Delsarte–Yudin bounds for 105 axes on ℝP³ with the Gaussian core exp(−12r²)

N = 105 undirected axes in ℝ⁴ act as classical particles. Two at an angle θ have the distance r = sin θ. (As unit quaternions they are orientations of a rigid body, and θ is half the rotation angle.) The energy E sums exp(−12r²) over all 5460 pairs, and E₀ is its minimum.

Bounds are rounded outwards (lower ones down, upper ones up). Gaps come from the printed bounds.

With t = cos²θ, a pair has f(t) = exp(12t − 12). The zonal polynomials of ℝP³ are P₁ = (4t − 1)/3, P₂ = (16t² − 12t + 1)/5, P₃ = (64t³ − 80t² + 24t − 1)/7, P₄ = (256t⁴ − 448t³ + 240t² − 40t + 1)/9, P₅ = (1024t⁵ − 2304t⁴ + 1792t³ − 560t² + 60t − 1)/11, P₆ = (4096t⁶ − 11264t⁵ + 11520t⁴ − 5376t³ + 1120t² − 84t + 1)/13, … By the addition theorem, each structure factor S_k = 1 + (2/105) Σ_pairs P_k(t) is a sum of squares. For h = Σ c_k P_k,
E = 5512.5 c₀ − 52.5 h(1) + Σ_pairs (f − h) + 52.5 Σ_(k≥1) c_k S_k,
so E₀ ≥ 5512.5 c₀ − 52.5 h(1) if h ≤ f and c₁, c₂, … ≥ 0.

Where should h touch f? The uniform moments are ⟨t^j⟩ = 1/4, 1/8, 5/64, 7/128, 21/512, 33/1024, 429/16384, … If S₁ to S_m vanished, a particle's 104 partners would have Σ t^j = 105⟨t^j⟩ − 1 = 101/4, 97/8, 461/64, 607/128, 1693/512, 2441/1024, 28661/16384, … up to j = m. Rule m, the Gauss or Radau quadrature for these sums, puts w partners at each root t of a polynomial. As f's derivatives are nonnegative, its Hermite interpolant there is an h ≤ f. Each has c_k ≥ 0, and proves E₀ ≥ 52.5 Σ w f. The last column is the rule's own 1 + Σ w P_(m+1)(t), which no real configuration can make negative. All entries are calculated from the unrounded t and w.
m | polynomial | t (w) | f(t) | lower bound | S_(m+1)
1 | 416t − 101 | 0.243 (104) | 0.0001132 | 0.6 | −19
2 | t(202t − 97) | 0 (51.42), 0.480 (52.58) | 6.144×10⁻⁶, 0.001954 | 5.4 | −13
3 | 304t² − 216t + 17 | 0.090 (74.06), 0.620 (29.94) | 1.812×10⁻⁵, 0.01051 | 16.5 | −8.6
4 | t(1360t² − 1264t + 219) | 0 (33.56), 0.230 (51.18), 0.699 (19.25) | 6.144×10⁻⁶, 9.749×10⁻⁵, 0.02702 | 27.58 | −5.5
5 | 640t³ − 720t² + 192t − 7 | 0.043 (53.5), 0.343 (36.29), 0.739 (14.21) | 1.032×10⁻⁵, 0.0003752, 0.04371 | 33.35 | −2.4
6 | t(784t³ − 984t² + 330t − 25) | 0 (22.05), 0.107 (40.51), 0.397 (28.82), 0.751 (12.62) | 6.144×10⁻⁶, 2.218×10⁻⁵, 0.0007179, 0.05063 | 34.686 | 2.1
At m = 7, 1792t⁴ − 1792t³ + 240t² + 80t − 5 has a root outside (0, 1). Rule 6 has S₈ = 6.3, S₉ = −4.9, S₁₀ = 2.1, S₁₁ = 0.72, S₁₂ = 1.2.

For an explicit h of degree 5, round the nodes to 0.05, 0.05, 0.35, 0.35, 0.75, 0.75 (doubled where h is tangent). Calculated unrounded and shown to 6 decimals, f's divided differences are
order 0: 0.000011, 0.000011, 0.00041, 0.00041, 0.049787, 0.049787
order 1: 0.000134, 0.001328, 0.004917, 0.123443, 0.597445
order 2: 0.00398, 0.011961, 0.296316, 1.185004
order 3: 0.026603, 0.406222, 2.221719
order 4: 0.542313, 2.593567
order 5: 2.930363
h = 0.000011 + 0.000134(t − 0.05) + 0.00398(t − 0.05)² + 0.026603(t − 0.05)²(t − 0.35) + 0.542313(t − 0.05)²(t − 0.35)² + 2.930363(t − 0.05)²(t − 0.35)²(t − 0.75)
= −0.000516 + 0.024808t − 0.371831t² + 1.922391t³ − 3.99975t⁴ + 2.930363t⁵
= 0.010848 + 0.080696 P₁ + 0.145466 P₂ + 0.145797 P₃ + 0.09118 P₄ + 0.031479 P₅.
Here f − h = (t − 0.05)²(t − 0.35)²(t − 0.75)² f⁽⁶⁾(ξ)/720 ≥ 0, h(1) = 0.505466 and E₀ ≥ 33.2.

Rule 6 violates S₉ ≥ 0. Linear programs go further, with h ≤ f proved in interval arithmetic.
degree | k > 6 held at S_k ≈ 0 | nearest shells t (w) with w ≥ 0.01, uncertified | lower bound | next S_k ≤ −0.002 (k ≤ 22) | seconds
9 | 9 | 0.149 (30.69), 0.412 (26.11), 0.753 (12.36) | 34.817 | S₁₀ = −3.2 | 0.07
10 | 9, 10 | 0.231 (20.74), 0.436 (21.03), 0.755 (12.05) | 34.932 | S₁₁ = −1.5 | 0.07
11 | 9, 10, 11 | 0.285 (19.16), 0.456 (16.74), 0.756 (11.89) | 34.976 | S₁₄ = −1.8 | 0.09
14 | 9, 10, 11, 14 | 0.294 (18.77), 0.459 (16.07), 0.756 (11.87) | 34.980 | S₁₇ = −1.5 | 0.08
22 | 9, 10, 11, 14, 17, 22 | 0.297 (18.49), 0.46 (15.86), 0.756 (11.87) | 34.981 | – | 0.1

The best of 1000 numerical descents has, numerically, 55 kinds of site, with t from 0 to 0.811. Its verified energy gives 34.981 ≤ E₀ ≤ 35.404. Relative to the upper bound, the gap is 98% at degree 1, 85% at 2, 53% at 3, 22% at 4, 5.8% at 5, 2.0% at 6, 1.7% at 9, 1.3% at 10, 1.2% at 11, 1.2% at 14 and 1.2% at 22.

Of the remaining gap of 0.423, Σ (f − h) supplies 51.4% (all shares are uncertified, and from unrounded values). Here the trial's pairs are assigned to the relaxed optimum's nearest shell in t:
r | partners, relaxed | partners, trial | share of gap
0.494 | 11.9 | 12.46 | 46.6%
0.735 | 15.9 | 15.31 | 4.1%
0.838 | 18.5 | 18.88 | 0.6%
0.937 | 19.7 | 15.12 | 0.1%
0.972 | 16.1 | 21.12 | under 0.1%
0.995 | 18.7 | 13.33 | under 0.1%
1.000 | 3.26 | 7.77 | under 0.1%
The S_k supply 48.6%, with 13.7% from those that the next table leaves out. Forbidding P_k at degree 22 adds the last column to the relative gap. A 0 means zero within the solvers' tolerance.
k | c_k | relaxed S_k | trial S_k | share of gap | loss
1 | 0.0894 | 0 | 0.00022 | 0.2% | 99%
2 | 0.162 | 0 | 0.0011 | 2.2% | 94%
4 | 0.118 | 0 | 0.0013 | 1.9% | 46%
5 | 0.0553 | 0 | 0.0090 | 6.2% | 20%
6 | 0.0145 | 0 | 0.098 | 17.6% | 2.9%
7 | 0 | 3.3 | 3.6 | 0% | 0
8 | 0 | 2.5 | 1.6 | 0% | 0
9 | 0.00227 | 0 | 0.24 | 6.8% | 0.69%

No slack term can exceed the gap, so a ground state has S₁ ≤ 0.423/(52.5c₁) ≤ 0.091.